Building Bazley's bound for ¹A′, ³A′ and ³A″ in He₂H³⁺ (isosceles triangle with apex angle 45°, R = 1.25 bohr)

Two electrons move in the continuum around fixed nuclei: He(1) and H are each a distance R from He(2), at an angle of 45°, where R = 1.25. In atomic units Ĥ = h₁ + h₂ + 1/r₁₂, with h = −∇²/2 − 2/r_He(1) − 2/r_He(2) − 1/r_H. Energies omit the nuclear repulsion, 2/0.9567 + 2/1.25 + 4/1.25 ≈ 6.891. The point group is Cs, with He(1) at (0.60, 0, 0), He(2) at (−0.59, −0.37, 0) and H at (−0.0105, 0.74, 0). In each of the sectors ¹A′ (totally symmetric), ³A′ and ³A″ (transforming like z), the levels are E₀ ≤ E₁ ≤ …, with each multiplet counted once. Which configurations carry the lower bound on E₀?

Bounds are rounded outwards (lower ones down, upper ones up). Gaps and percentages come from the printed numbers.

The states of h below −0.93 are counted by the eigenvalues above 1 of its Birman–Schwinger kernel. Expanding that in 1518 Sturmians, with a bound on the rest, shows that eigenvalue number 15 is at most 0.957, so there are only 14: 10×a′ + 4×a″. Gaussian orbitals |i⟩ approximate those, and 6×a′ + 3×a″ more, marked °, allow for correlation. Bounds on their residuals prove h ≥ Σ eᵢ|i⟩⟨i| − 0.93(1 − P), where P projects on all 23. These are the main ones used below, with their radius about the centre of charge, their mean inverse distance from each kind of centre (which shows where they sit) and their e:

orbital | √⟨r²⟩ | ⟨1/r_He(1)⟩ | ⟨1/r_He(2)⟩ | ⟨1/r_H⟩ | e
1a′ | 0.837 | 1.64 | 1.37 | 1.14 | −5.017
2a′ | 1.07 | 1.36 | 1.66 | 0.86 | −3.609
3a′ | 1.33 | 0.94 | 0.78 | 1.28 | −2.673
1a″ | 1.50 | 0.79 | 0.76 | 0.74 | −2.316
4a′ | 2.1 | 0.66 | 0.60 | 0.57 | −1.884
5a′ | 2.0 | 0.68 | 0.68 | 0.61 | −1.544
7a′ | 2.5 | 0.53 | 0.57 | 0.47 | −1.399
2a″ | 2.3 | 0.54 | 0.56 | 0.51 | −1.379
4a″ | 3.3 | 0.41 | 0.40 | 0.40 | −1.140
10a′ | 4.1 | 0.36 | 0.33 | 0.33 | −0.980
11a′° | 1.8 | 1.14 | 1.25 | 0.87 | −0.695
5a″° | 2.0 | 0.85 | 0.93 | 0.70 | −0.555
13a′° | 2.0 | 1.20 | 1.22 | 0.77 | −0.501
7a″° | 2.4 | 0.86 | 0.79 | 0.72 | −0.352
16a′° | 2.5 | 1.19 | 0.90 | 0.73 | −0.132

Without repulsion a configuration has its bare energy, the sum of its e. A state with an electron outside P is only known to lie above −5.017 − 0.93 = −5.947, a ceiling on every bound from these orbitals. Bazley's projection restores part of the repulsion: by Cauchy–Schwarz, 1/r₁₂ is at least the operator that is (Q r₁₂ Q)⁻¹ on a set Q of configurations and 0 elsewhere, so that replacement lowers every level. A bound is set either by an eigenvalue of the matrix inside Q or by something left outside. Q starts from the lowest configuration. Each later step adds the lowest one outside if that holds the bound down, and otherwise the one that gains most at that step. The first few give a certificate: with their bare energies D on a diagonal and a rounded matrix M ≥ Q r₁₂ Q, completing squares in D + M⁻¹ − x leaves as many negative ones as there are eigenvalues below x. That is done with the exact M⁻¹ and shown rounded, without terms under 0.0005, and rounding M and x can leave it a little below the table's row for the same configurations. The conclusions use each table's last row, and not these short certificates.

¹A′ has 16·17/2 (a′⊗a′) + 7·8/2 (a″⊗a″) = 164 configurations. From above, 256 correlated Gaussians give −8.9122, which leaves 1.1218 to recover from bare (1a′)².

added to Q | its bare energy | bound set by | E₀ ≥ | recovered
(1a′)² | −5.017 − 5.017 = −10.034 | Q's matrix | −9.104 | 82.9%
(2a′)² | −3.609 − 3.609 = −7.218 | Q's matrix | −9.072 | 85.8%
1a′ 4a′ | −5.017 − 1.884 = −6.901 | Q's matrix | −9.049 | 87.8%
1a′ 16a′° | −5.017 − 0.132 = −5.149 | Q's matrix | −9.035 | 89.1%
1a′ 10a′ | −5.017 − 0.980 = −5.997 | Q's matrix | −9.020 | 90.4%
(3a′)² | −2.673 − 2.673 = −5.346 | Q's matrix | −9.014 | 90.9%
2a′ 13a′° | −3.609 − 0.501 = −4.110 | Q's matrix | −9.010 | 91.3%
all 164 |  | Q's matrix | −8.964 | 95.4%

For the first three, with x = −9.051:

rows of M | rows of M⁻¹, to four decimals | diagonal of D + M⁻¹ − x
1.076  −0.257  −0.267 | 1.0016  0.1812  0.1168 | 0.0186
−0.257  1.339  0.127 | 0.1812  0.7839  −0.0245 | 2.6169
−0.267  0.127  2.093 | 0.1168  −0.0245  0.4942 | 2.6442

The quadratic form is about 2.644(v₃ + 0.044v₁ − 0.009v₂)² + 2.617(v₂ + 0.070v₁)² + 0.0008v₁². Outside Q nothing is below 1a′ 2a′ at −8.626, so E₀ ≥ −9.051, against the table's −9.049.

³A′ has 16·15/2 (a′⊗a′) + 7·6/2 (a″⊗a″) = 141 configurations. From above, 256 correlated Gaussians give −7.8870, which leaves 0.7390 to recover from bare 1a′ 2a′.

added to Q | its bare energy | bound set by | E₀ ≥ | recovered
1a′ 2a′ | −5.017 − 3.609 = −8.626 | Q's matrix | −7.961 | 90.0%
2a′ 4a′ | −3.609 − 1.884 = −5.493 | Q's matrix | −7.950 | 91.5%
1a′ 13a′° | −5.017 − 0.501 = −5.518 | Q's matrix | −7.945 | 92.2%
1a′ 7a′ | −5.017 − 1.399 = −6.416 | Q's matrix | −7.939 | 93.0%
2a′ 11a′° | −3.609 − 0.695 = −4.304 | Q's matrix | −7.935 | 93.5%
2a′ 5a′ | −3.609 − 1.544 = −5.153 | Q's matrix | −7.928 | 94.5%
2a′ 16a′° | −3.609 − 0.132 = −3.741 | Q's matrix | −7.925 | 94.9%
all 141 |  | Q's matrix | −7.901 | 98.1%

For the first three, with x = −7.946:

rows of M | rows of M⁻¹, to four decimals | diagonal of D + M⁻¹ − x
1.503  −0.257  −0.162 | 0.6846  0.0763  0.0575 | 0.0046
−0.257  2.264  0.054 | 0.0763  0.4505  −0.0064 | 2.9035
−0.162  0.054  1.858 | 0.0575  −0.0064  0.5434 | 2.9714

The quadratic form is about 2.971(v₃ + 0.019v₁ − 0.002v₂)² + 2.904(v₂ + 0.026v₁)² + 0.0015v₁². Outside Q nothing is below 1a′ 3a′ at −7.690, so E₀ ≥ −7.946, against the table's −7.945.

³A″ has 16·7 (a′⊗a″) = 112 configurations. From above, 256 correlated Gaussians give −6.6722, which leaves 0.6608 to recover from bare 1a′ 1a″.

added to Q | its bare energy | bound set by | E₀ ≥ | recovered
1a′ 1a″ | −5.017 − 2.316 = −7.333 | Q's matrix | −6.740 | 89.7%
1a′ 4a″ | −5.017 − 1.140 = −6.157 | Q's matrix | −6.730 | 91.3%
1a′ 7a″° | −5.017 − 0.352 = −5.369 | Q's matrix | −6.720 | 92.8%
1a″ 4a′ | −2.316 − 1.884 = −4.200 | Q's matrix | −6.712 | 94.0%
2a′ 2a″ | −3.609 − 1.379 = −4.988 | Q's matrix | −6.709 | 94.4%
2a′ 5a″° | −3.609 − 0.555 = −4.164 | Q's matrix | −6.705 | 95.0%
1a″ 16a′° | −2.316 − 0.132 = −2.448 | Q's matrix | −6.703 | 95.3%
all 112 |  | Q's matrix | −6.684 | 98.2%

For the first three, with x = −6.721:

rows of M | rows of M⁻¹, to four decimals | diagonal of D + M⁻¹ − x
1.687  −0.379  −0.208 | 0.6283  0.1017  0.1028 | 0.0163
−0.379  3.179  −0.828 | 0.1017  0.3672  0.1555 | 0.9312
−0.208  −0.828  2.091 | 0.1028  0.1555  0.5500 | 1.9020

The quadratic form is about 1.902(v₃ + 0.054v₁ + 0.082v₂)² + 0.918(v₂ + 0.102v₁)² + 0.0013v₁². Outside Q nothing is below 1a′ 2a″ at −6.396, so E₀ ≥ −6.721, against the table's −6.720.

Taking out of the full Q every configuration with an orbital of one symmetry lowers the bounds by:

orbitals | ¹A′ | ³A′ | ³A″
a′ | 1.070 (to bare (1a′)²) | 0.725 (to bare 1a′ 2a′) | 0.649 (to bare 1a′ 1a″)
a″ | 0.014 | 0.002 | 0.649 (to bare 1a′ 1a″)

The full bounds took 9.4 s. In the vector that attains each (uncertified), the slack comes from the projected repulsion and from replacing h by e. Those two parts reach from the unrounded bound up to that vector's own true energy, and so need not add up to the gap to the Gaussians' upper bound. That gap is also given relative to the ionization energy (the ion's ground energy, from a separate trial function, less this level's upper bound: −5.016 + 8.912 = 3.896 for ¹A′, −5.016 + 7.887 = 2.871 for ³A′, −5.016 + 6.672 = 1.656 for ³A″).

sector | leading weights | true − projected repulsion | ⟨h₁ + h₂⟩ − bare | gap
¹A′ | (1a′)² 0.982, (2a′)² 0.0079, 1a′ 4a′ 0.0049 | 1.0669 − 1.0127 = 0.0542 | 0.0048 | 0.0518 (1.3%)
³A′ | 1a′ 2a′ 0.994, 2a′ 4a′ 0.0012 | 0.7199 − 0.7098 = 0.0101 | 0.0043 | 0.0140 (0.49%)
³A″ | 1a′ 1a″ 0.981, 1a′ 4a″ 0.012, 1a′ 7a″° 0.0024 | 0.6296 − 0.6206 = 0.0090 | 0.0052 | 0.0118 (0.71%)